Three different atoms in a one-dimensional trap

Atoms A, B and C of masses 4, 1 and 2 move on a continuous line, each in a harmonic trap with ħ = ω = 1. Pairs repel by gδ(x − x′), with g(AB) = 3, g(AC) = 1 and g(BC) = 2. E is the lowest level of odd parity of the internal motion, without the centre of mass's ½.

Bounds are rounded outwards (lower ones down, upper ones up). Gaps come from the printed numbers.

In mass-scaled coordinates this is a plane oscillator, where a pair of reduced mass μ makes a δ line of strength γ = g√μ: 3√(4/5) = 2.6833 for AB, 1√(4/3) = 1.1547 for AC and 2√(2/3) = 1.6330 for BC. Each ordering fills a wedge of angle φ, with cos²φ = (4/5) × (4/3)/4² = 1/15 (75.037°) for BAC, cos²φ = (4/5) × (2/3)/1² = 8/15 (43.089°) for ABC and cos²φ = (4/3) × (2/3)/2² = 2/9 (61.874°) for ACB. Free levels are 2, 2, 4, 4, 4, 4, 6, 6, …, and hard cores on all three pairs give 1 + 180°/75.037° in BAC, so 2 ≤ E ≤ 3.399.

In the free states with (1, 0) and (0, 1) quanta along and across AB, √π V = 2.6833 × [[1, 0], [0, 0]] + 1.1547 × [[1/15, 0.2494], [0.2494, 14/15]] + 1.6330 × [[8/15, −0.4989], [−0.4989, 7/15]] ≈ [[3.631, −0.527], [−0.527, 1.840]], with eigenvalues 1.696 and 3.775, so first order estimates 2 + 1.696/√π = 2.957.

Weinstein weakens each line by letting it act on only n Hermite modes. With G their free resolvent, each negative eigenvalue of 1/γ + G(ε) is a level lifted above ε. Take ε = 2.64 and the mode x exp(−x²/2), which leaves 1.14 for the motion across. On one line G = Γ(−0.32)/2Γ(0.18) = −0.405218. Between lines whose directions differ by θ, √π G = Σⱼ C(2j, j) 4⁻ʲ cos²ʲ⁻¹θ (cos²θ − 2j sin²θ)/(2j + 2 − ε):
AB and AC, θ = 75.037°: √(1/15) × [−1/0.64 − (9/10)/1.36 − (11/120)/3.36 − (83/10800)/5.36 − 0.000600/7.36 + …], so the whole series gives G = −0.328211
AB and BC, θ = 43.089°: √(8/15) × [−1/0.64 − (1/5)/1.36 − (4/15)/3.36 − (136/675)/5.36 − (448/3375)/7.36 + …], so G = −0.767217
AC and BC, θ = 180° − 61.874°: −√(2/9) × [−1/0.64 − (2/3)/1.36 − (13/54)/3.36 − (50/729)/5.36 − (35/1944)/7.36 + …], so G = 0.569210.
On AB, AC and BC, 1/γ + G = [[0.372678 − 0.405218, −0.328211, −0.767217], [−0.328211, 0.866025 − 0.405218, 0.569210], [−0.767217, 0.569210, 0.612372 − 0.405218]], with eigenvalues −0.705, −0.00058 and 1.34. Of two free levels under 2.64, none can stay, so E ≥ 2.64. At 2.69, [[0.041, −0.315, −0.724], [−0.315, 0.534, 0.544], [−0.724, 0.544, 0.281]] lifts one of two, too few.

Rayleigh–Ritz with polynomials in each wedge's polar coordinates gives upper bounds. Gaps are relative to the shift from 2, about 0.643.
n | trial functions | lower | upper | gap | time
1 | 6 | 2.64 | 2.75 | 17% | 70 ms
2 | 18 | 2.6430 | 2.6446 | 0.25% | 80 ms
4 | 60 | 2.643363 | 2.643422 | 0.0092% | 0.099 s
8 | 126 | 2.6434106 | 2.6434198 | 0.0014% | 0.16 s
16 | 270 | 2.6434181 | 2.6434197 | 0.00025% | 0.33 s
32 | 432 | 2.64341939 | 2.64341967 | 4.4×10⁻⁵% | 1.1 s
So 2.64341939 ≤ E ≤ 2.64341967. Eight modes give 2.233 without AB (whose trial ⟨V⟩ is 0.053), 2.154 without AC (whose trial ⟨V⟩ is 0.314) and 2.352 without BC (whose trial ⟨V⟩ is 0.046).

The same methods enclose the other low levels of this symmetry.
level | free | bounds (lower at n = 8) | all cores hard
second | 2 | [3.123284, 3.123328] | 1 + 180°/61.874° ≈ 3.909 in ACB
third | 4 | [4.329841, 4.329848] | 1 + 180°/43.089° ≈ 5.177 in ABC
fourth | 4 | [4.571459, 4.571486] | 3 + 180°/75.037° ≈ 5.399 in BAC
fifth | 4 | [4.921312, 4.921317] | 1 + 360°/75.037° ≈ 5.798 in BAC
sixth | 4 | [5.04879, 5.04896] | 3 + 180°/61.874° ≈ 5.909 in ACB

Scaling all couplings:
g(AB), g(AC), g(BC) | lower at n = 16 | upper
0.3, 0.1, 0.2 | 2.0916506 | 2.0916508
1.5, 0.5, 1 | 2.3885683 | 2.3885688
6, 2, 4 | 2.9309378 | 2.9309420
30, 10, 20 | 3.3052116 | 3.3052207